A characteristic polynomial for Rydberg atoms with blockade on two triangles that share a side

The bonds ⟨ij⟩ are 1–2, 1–3, 2–3, 2–4, 3–4. Each atom is 0 or 1 (excited, at energy δ), and bonded atoms are never both excited. Each allowed flip has amplitude −g. Enclose the lowest eigenvalue E₀ for
  (a) g = 2; δ = 1
  (b) g = 1; δ = 4
  (c) g = 1; δ = −2
  (d) g = 3; δ = 2

Bounds are rounded outwards (lower ones down, upper ones up). Percentages come from the rounded numbers as printed.

(a) No off-diagonal element is positive, so by Perron–Frobenius some ground state is nonnegative and has every symmetry. Up to the site permutations (1 4) and (2 3), the amplitudes (with their weights) are ψ₁ on 0000 (1), ψ₂ on 1000 (2), ψ₃ on 0100 (2), ψ₄ on 1001 (1). The weight w counts the configurations that share an amplitude. H is symmetric for the squared norm Σ wψ², and ⟨H⟩ = Σ wψ(Hψ)/Σ wψ². On the amplitudes, H acts as
  (Hψ)₁ = −4ψ₂ − 4ψ₃
  (Hψ)₂ = −2ψ₁ + ψ₂ − 2ψ₄
  (Hψ)₃ = −2ψ₁ + ψ₃
  (Hψ)₄ = −4ψ₂ + 2ψ₄
The sums of the principal minors, size by size, are 1 + 1 + 2 = 4; −8 − 8 + 1 − 6 + 2 = −19; −16 − 16 − 16 − 6 = −54; 32. So q(x) = det(x − H) = x⁴ − 4x³ − 19x² + 54x + 32.

Expand about a whole number just below the spectrum: q(−4 + u) = u⁴ − 20u³ + 125u² − 242u + 24. The roots u are real because H is Hermitian, and positive because the signs alternate. With cₖ the coefficient of uᵏ, Σ 1/u = −c₁/c₀ and Σ 1/u² = (c₁² − 2c₀c₂)/c₀², and each sum exceeds the term of the lowest root. Σ 1/u = 121/12 gives E₀ ≥ −3.9009 (Newton's step), and Σ 1/u² = (242² − 2·24·125)/24² gives E₀ ≥ −4 + 24/√52564 ≥ −3.8954. The quotient of the sums is a weighted mean of the roots, so E₀ ≤ −4 + 242·24/52564 ≤ −3.8895. The trial state ψ = (5, 3, 2, 2) has Hψ = (−20, −11, −8, −8) and ⟨H⟩ = (−100 − 66 − 32 − 16)/(25 + 18 + 8 + 4) = −214/55 ≤ −3.8909.

Hence −3.8954 ≤ E₀ ≤ −3.8909, a gap of 0.12% of the trial energy's depth below the best unsymmetrized configuration (at 0). Numerically (uncertified) E₀ ≈ −3.89525, so the upper bound has 97% of the slack.

(b) Now
  (Hψ)₁ = −2ψ₂ − 2ψ₃
  (Hψ)₂ = −ψ₁ + 4ψ₂ − ψ₄
  (Hψ)₃ = −ψ₁ + 4ψ₃
  (Hψ)₄ = −2ψ₂ + 8ψ₄
The minors add to 4 + 4 + 8 = 16; −2 − 2 + 16 + 30 + 32 = 74; −16 − 16 − 16 + 120 = 72; −124. So q(x) = x⁴ − 16x³ + 74x² − 72x − 124.

Now q(−1 + u) = u⁴ − 20u³ + 128u² − 272u + 39. Σ 1/u = 272/39 gives E₀ ≥ −0.8567, and Σ 1/u² = (272² − 2·39·128)/39² gives E₀ ≥ −1 + 39/√64000 ≥ −0.8459. Their quotient gives E₀ ≤ −1 + 272·39/64000 ≤ −0.8342. The trial state ψ = (5, 1, 1, 0) has Hψ = (−4, −1, −1, −2) and ⟨H⟩ = (−20 − 2 − 2)/(25 + 2 + 2) = −24/29 ≤ −0.8275.

Hence −0.8459 ≤ E₀ ≤ −0.8342, a gap of 1.4% of the upper bound's depth below the best unsymmetrized configuration (at 0). Numerically E₀ ≈ −0.8457, so the upper bound has 98% of the slack.

(c) Now
  (Hψ)₁ = −2ψ₂ − 2ψ₃
  (Hψ)₂ = −ψ₁ − 2ψ₂ − ψ₄
  (Hψ)₃ = −ψ₁ − 2ψ₃
  (Hψ)₄ = −2ψ₂ − 4ψ₄
The minors add to −2 − 2 − 4 = −8; −2 − 2 + 4 + 6 + 8 = 14; 8 + 8 + 8 − 12 = 12; −28. So q(x) = x⁴ + 8x³ + 14x² − 12x − 28.

Now q(−5 + u) = u⁴ − 12u³ + 44u² − 52u + 7. Σ 1/u = 52/7 gives E₀ ≥ −4.8654, and Σ 1/u² = (52² − 2·7·44)/7² gives E₀ ≥ −5 + 7/√2088 ≥ −4.8469. Their quotient gives E₀ ≤ −5 + 52·7/2088 ≤ −4.8256. The trial state ψ = (2, 4, 1, 9) has Hψ = (−10, −19, −4, −44) and ⟨H⟩ = (−20 − 152 − 8 − 396)/(4 + 32 + 2 + 81) = −576/119 ≤ −4.8403.

Hence −4.8469 ≤ E₀ ≤ −4.8403, a gap of 0.79% of the trial energy's depth below the best unsymmetrized configuration (at −4). Numerically E₀ ≈ −4.84620, so the upper bound has 89% of the slack.

(d) Now
  (Hψ)₁ = −6ψ₂ − 6ψ₃
  (Hψ)₂ = −3ψ₁ + 2ψ₂ − 3ψ₄
  (Hψ)₃ = −3ψ₁ + 2ψ₃
  (Hψ)₄ = −6ψ₂ + 4ψ₄
The minors add to 2 + 2 + 4 = 8; −18 − 18 + 4 − 10 + 8 = −34; −72 − 72 − 72 − 20 = −236; 36. So q(x) = x⁴ − 8x³ − 34x² + 236x + 36.

Now q(−6 + u) = u⁴ − 32u³ + 326u² − 1084u + 420. Σ 1/u = 271/105 gives E₀ ≥ −5.6126, and Σ 1/u² = (1084² − 2·420·326)/420² gives E₀ ≥ −6 + 420/√901216 ≥ −5.5576. Their quotient gives E₀ ≤ −6 + 1084·420/901216 ≤ −5.4948. The trial state ψ = (10, 5, 4, 3) has Hψ = (−54, −29, −22, −18) and ⟨H⟩ = (−540 − 290 − 176 − 54)/(100 + 50 + 32 + 9) = −1060/191 ≤ −5.5497.

Hence −5.5576 ≤ E₀ ≤ −5.5497, a gap of 0.14% of the trial energy's depth below the best unsymmetrized configuration (at 0). Numerically E₀ ≈ −5.55574, so the upper bound has 76% of the slack.